Certifying the spin gap of a C₁₂H₈ hydrocarbon with two squares and one hexagon in the Hubbard model

The molecule is C₁₂H₈, with the SMILES C=C1C2=C(C=C2)C(=C)C2=CC=C12. Its 12 carbons, numbered in that order, have one π orbital each, and the 14 bonds are 1–2–3–4–5–6, 7–8, 9–10–11–12, 2–12, 3–6, 4–7, 7–9 and 9–12. The Hamiltonian is H = −t Σ hᵢⱼ + U Σ nᵢ↑nᵢ↓, where hᵢⱼ = Σσ (c†ᵢσ cⱼσ + h.c.) hops along a bond. Here t = 1 and U = 2, so energies are in units of t.

For 12 π electrons in this finite lattice model, E(S) is the lowest energy with total spin S. Which spin lies lowest, and by how much?

Bounds are rounded outwards (lower ones down, upper ones up). Gaps and ratios come from the rounded numbers.

The Hückel levels are ±2.562, ±2, ±1.562, ±1 and 0 (four times), so 12 free electrons leave an open shell, with four in the four orbitals at 0. Atoms 1, 3, 5, 7, 10 and 12 form one sublattice, against six in the other, so Lieb's theorem gives S = 0, but not the size of the gap. The table has the first four of the seven possible spins.

S | multiplets | free electrons | E(S) ≤ (Lanczos vector)
0 | 226,512 | −14.25 | −9.927
1 | 382,239 | −14.25 | −9.865
2 | 196,625 | −14.25 | −9.750
3 | 44,044 | −12.25 | −8.443

The trial states suggest Δ = E(1) − E(0) ≈ 0.062, but a positive lower bound on Δ needs a lower bound on E(1) above −9.927. We minimize ⟨H⟩ over moments for which ⟨A†B⟩ is a positive semidefinite matrix, and verify the dual solution in interval arithmetic. The sector enters as ⟨A†Z⟩ = 0 for Z = Σnᵢ − 12 and the total Sᶻ − S and S⁺, which annihilate a multiplet's top state. Moments are averaged over particle–hole conjugation and the four permutations of the atoms that preserve H. Rung 0 draws A and B from 1, cᵢσ, nᵢ, nᵢ↑nᵢ↓, cᵢ↑cᵢ↓ and the spins Sᵢ, and each later rung adds a family, all together with adjoints, spin-rotated images and i ↔ j.

rung | added | moments | seconds | E(0) ≥ | E(1) ≥ | Δ ≥ | Δ ≤
0 | – | 105 and 176 | 0.3 | −14.247 | −14.247 | −4.320 | 4.382
1 | nᵢ↓cᵢ↑ on the 12 atoms | 134 and 234 | 0.3 | −10.859 | −10.715 | −0.788 | 0.994
2 | Sᶻᵢcⱼ↑ + S⁻ᵢcⱼ↓ on the 14 bonds | 253 and 485 | 1 | −10.252 | −10.210 | −0.283 | 0.387
3 | Sᶻᵢcₖ↑ + S⁻ᵢcₖ↓ on the 18 pairs i, k two bonds apart | 528 and 1053 | 4.6 | −10.163 | −10.126 | −0.199 | 0.298
4 | nᵢcⱼ↑ on the 14 bonds | 797 and 1621 | 14 | −10.150 | −10.110 | −0.183 | 0.285
5 | c†ⱼ↓cᵢ↑cᵢ↓ on the 14 bonds | 1136 and 2328 | 26 | −10.133 | −10.088 | −0.161 | 0.268
6 | c†c and cc on all 66 pairs (the D, Q and G conditions) | 1763 and 4044 | 91 | −10.029 | −9.970 | −0.043 | 0.164

No rung proves Δ > 0: the last leaves 0.105 between the bounds on E(1), which is 1.7 times the expected gap. The differences of each rung's two lower bounds, 0.144, 0.042, 0.037, 0.040, 0.045 and 0.059 from rung 1 on, are only estimates. At rung 4, a rotation-invariant mixture with only ⟨S²⟩ ≥ 2 has 797 moments and gives E(1) ≥ −10.147, a loss of 0.037. Keeping Sᶻ = 1 but dropping the condition on S⁺ gives −10.110, with no loss at these digits.

Some uncertified moments at rung 6, beside the symmetry-averaged trial states', are:

moment | S = 0, optimum | S = 0, trial | S = 1, optimum | S = 1, trial
⟨Sᶻ₁⟩ | 0.000 | 0.000 | 0.193 | 0.185
⟨Sᶻ₂⟩ | 0.000 | 0.000 | −0.034 | −0.036
⟨Sᶻ₃⟩ | 0.000 | 0.000 | 0.089 | 0.093
⟨Sᶻ₅⟩ | 0.000 | 0.000 | 0.081 | 0.083
⟨h₁₂⟩ | 1.226 | 1.254 | 1.196 | 1.218
⟨h₂₃⟩ | 0.934 | 0.926 | 0.950 | 0.946
⟨h₃₄⟩ | 0.806 | 0.810 | 0.787 | 0.791
⟨h₃₆⟩ | 0.850 | 0.848 | 0.858 | 0.855
⟨h₅₆⟩ | 1.089 | 1.097 | 1.095 | 1.117
electrons per orbital at −1.562 | 1.938 | 1.942 | 1.938 | 1.942
electrons per orbital at −1.000 | 1.877 | 1.878 | 1.876 | 1.883
electrons per orbital at 0.000 | 1.000 | 1.000 | 1.000 | 1.000
electrons per orbital at 1.000 | 0.123 | 0.122 | 0.124 | 0.117

For other values of U the first rungs give these lower bounds on Δ.

U | E(0) ≤ | E(1) ≤ | difference | rung 1 | rung 2 | rung 3 | rung 4 | rung 5
1 | −11.873 | −11.855 | 0.018 | −0.462 | −0.158 | −0.127 | −0.117 | −0.107
4 | −7.135 | −6.991 | 0.144 | −1.131 | −0.428 | −0.228 | −0.210 | −0.183
8 | −4.288 | −4.124 | 0.164 | −1.121 | −0.416 | −0.144 | −0.134 | −0.115
16 | −2.293 | −2.185 | 0.108 | −0.748 | −0.265 | −0.048 | −0.044 | −0.036